Error bounds on the C2–C3 π bond order in 4-borylpyridine

4-Borylpyridine, C₅H₆BN, is the planar ring N–CH–CH–C(BH₂)–CH–CH, numbered 1 to 6 in that order, with B7 on C4. The ring atoms lie on a circle in the yz plane, with z pointing from its centre to N1 and numbers increasing from +z towards +y, and outside bonds are radial (120° angles within substituents). Its bonds, and their symmetric copies, are N1–C2 = 1.33, C2–C3 = 1.40, C3–C4 = 1.41, C4–B7 = 1.55, C–H = 1.09 and B–H = 1.19 Å. Ĥ is the Coulomb Hamiltonian of 6 π electrons (42 more are frozen) in 7 orbitals: π₁² π₂² π₃² of Hartree–Fock (RHF) in cc-pVDZ, and the 4 virtual π combinations closest to the STO-3G space. Its rounded integrals define a finite-basis problem, not the continuum one. Energies are in mEh, with totals counted from E(RHF) = −271.967 Eh. The Fock levels are π₁ −541 (28% on N1), π₂ −385 (37% on C4), π₃ −348, π₄ 133 (47% on B7), π₅ 224, π₆ 291 (41% on B7) and π₇ 461 (24% on C4). Percentages are uncertified weights of orbitals on atoms and, below, of vectors in excitations i → a of the RHF determinant (only the largest are listed).

ψ is the lowest of 260 ¹A₁ states (in C₂v), and A is the C2–C3 π bond order, ½(u†v + v†u) summed over spin, for their atomic p_x orbitals u and v, averaged over its C₂v images. Operators are projected on these states. Atomic orbitals are the valence STO-3G functions, projected on the active orbitals and Löwdin-orthogonalized. Enclose ⟨A⟩ in ψ from the means E, a and standard deviations σ, Δ of Ĥ, A in trial states φ: configuration interaction truncated by excitation rank. A sharp floor under the second level may be used. Bounds are rounded outwards. Widths are taken from the printed bounds; other table entries, intermediate steps and diagnostics use unrounded values.

As an exception, ratios quoted in the text come from the printed numbers. Bounds on sin θ are rounded up, and the worst-case cos θ down.

The one-electron matrix of A has the rounded eigenvalues −0.25 (×2), 0 (×3), 0.25 (×2). Filling the unrounded ones from either end with 3 pairs gives A₋ = −1 ≤ A ≤ A₊ = 1. Shell by shell, RHF gives 2×0.1484 (π₁) − 2×0.0667 (π₂) + 2×0.2500 (π₃) ≈ 0.663. The determinant's Δ² = 2×0.101² (π₂ → π₇) + 2×0.0993² (π₁ → π₄) + 2×0.0625² (π₁ → π₆) + 2×0.0551² (π₂ → π₆) + 2×0.0283² (π₁ → π₇) + … ≈ 0.235², and its σ² = 234² is 12% π₃² → π₅², 11% π₂ π₃ → π₄ π₅ and 9.2% π₁ π₃ → π₅ π₇. The second ¹A₁ level (85% π₂ → π₄), rounded down, is β = 265. A verified Cholesky factorization of Ĥ − β plus a rank-one term proves that only ψ lies below it (this step needs the whole matrix, and is not timed below).

Write ψ = φ cos θ + χ sin θ, with χ ⊥ φ. Any admixture of levels above β adds to the spread of φ's energy, so (Temple, Eckart) tan θ ≤ σ/(β − E), which for CISD is 76.94/(265 + 65.9): at worst, sin θ = 0.2265 and cos θ = 0.9740. If B ⪰ 0 has mean b in φ, Cauchy–Schwarz gives ⟨B⟩ ≥ ⟨ψ|B|φ⟩²/b ≥ (b cos θ − Δ sin θ)²/b for a positive bracket (Weinhold). Here a = 0.633 and Δ = 0.2924. For B = A + 1 the bracket is 1.633×0.9740 − 0.2924×0.2265 = 1.524, so ⟨A⟩ ≥ −1 + 1.524²/1.633 ≈ 0.42. For B = 1 − A the bracket is 0.367×0.9740 − 0.2924×0.2265 = 0.291, so ⟨A⟩ ≤ 1 − 0.291²/0.367 ≈ 0.77.

The same steps for each trial state, with the milliseconds taken to find it, give:
φ | dimension | ms | E | σ | a | Δ | sin θ ≤ | lower | upper
RHF | 1 | <0.1 | 0.0 | 234 | 0.663 | 0.235 | 0.662 | −0.29 | 0.98
CISD | 51 | 0.3 | −65.9 | 76.9 | 0.633 | 0.292 | 0.227 | 0.42 | 0.77
CISDT | 134 | 0.7 | −66.9 | 70.0 | 0.632 | 0.294 | 0.207 | 0.44 | 0.76
CISDTQ | 222 | 2 | −70.2 | 9.52 | 0.627 | 0.303 | 0.0284 | 0.608 | 0.645
CISDTQ5 | 253 | 3 | −70.2 | 9.19 | 0.627 | 0.303 | 0.0274 | 0.609 | 0.644

The RHF value, 0.6634, is first excluded by CISDTQ, and CISDTQ5 proves that correlation in this space lowers ⟨A⟩ by 0.019 to 0.055. The width at CISDTQ5 is 96% of 0.0363, the distance from RHF's 0.6634 to the uncertified true 0.6271.

Diagonalization (uncertified) gives E₀ = −70.26 and ⟨A⟩ = 0.6271, and locates the slack. For some of the trial states, the table compares the bound on sin θ that an exact E₀ would allow with the true value, and then shows what the error χ is made of and how much it changes ⟨A⟩:
φ | E − E₀ | Eckart's √((E − E₀)/(β − E₀)) | true sin θ | χ | unsigned cosine of χ and (A − a)φ | linear term, sin 2θ ⟨χ, Aφ⟩ | ⟨A⟩ − a
CISD | 4.3 | 0.12 | 0.061 | 64% quadruples | 0.10 | −0.0036 | −0.0061
CISDT | 3.3 | 0.10 | 0.051 | 90% quadruples | 0.10 | −0.0031 | −0.0051
CISDTQ | 0.036 | 0.011 | 0.0039 | 89% 6-fold excitations | 0.033 | −7.7×10⁻⁵ | −9.6×10⁻⁵
CISDTQ5 | 0.034 | 0.010 | 0.0037 | 98% 6-fold excitations | 0.032 | −7.2×10⁻⁵ | −9.0×10⁻⁵

At CISDT, the bound on sin θ is 4.1 times the truth: it allows for an error only 335 above E₀, while the root-mean-square excitation is 1370. For CISDT, (A − a)φ is 63% singles and χ mainly quadruples, and taking the two as parallel overstates the linear term 10-fold.

With CISDTQ5's sin θ ≤ 0.0274, the same quantity at some other places (* averaged over equivalent places) is bounded too:
place | range | RHF | a | Δ | lower | upper
N1–C2* | [−0.71, 0.71] | 0.664 | 0.623 | 0.241 | 0.609 | 0.637
C3–C4* | [−0.71, 0.71] | 0.634 | 0.599 | 0.239 | 0.585 | 0.613
C4–B7 | [−1, 1] | 0.321 | 0.317 | 0.446 | 0.291 | 0.342

This proves the order C4–B7 < {C3–C4, C2–C3, N1–C2}.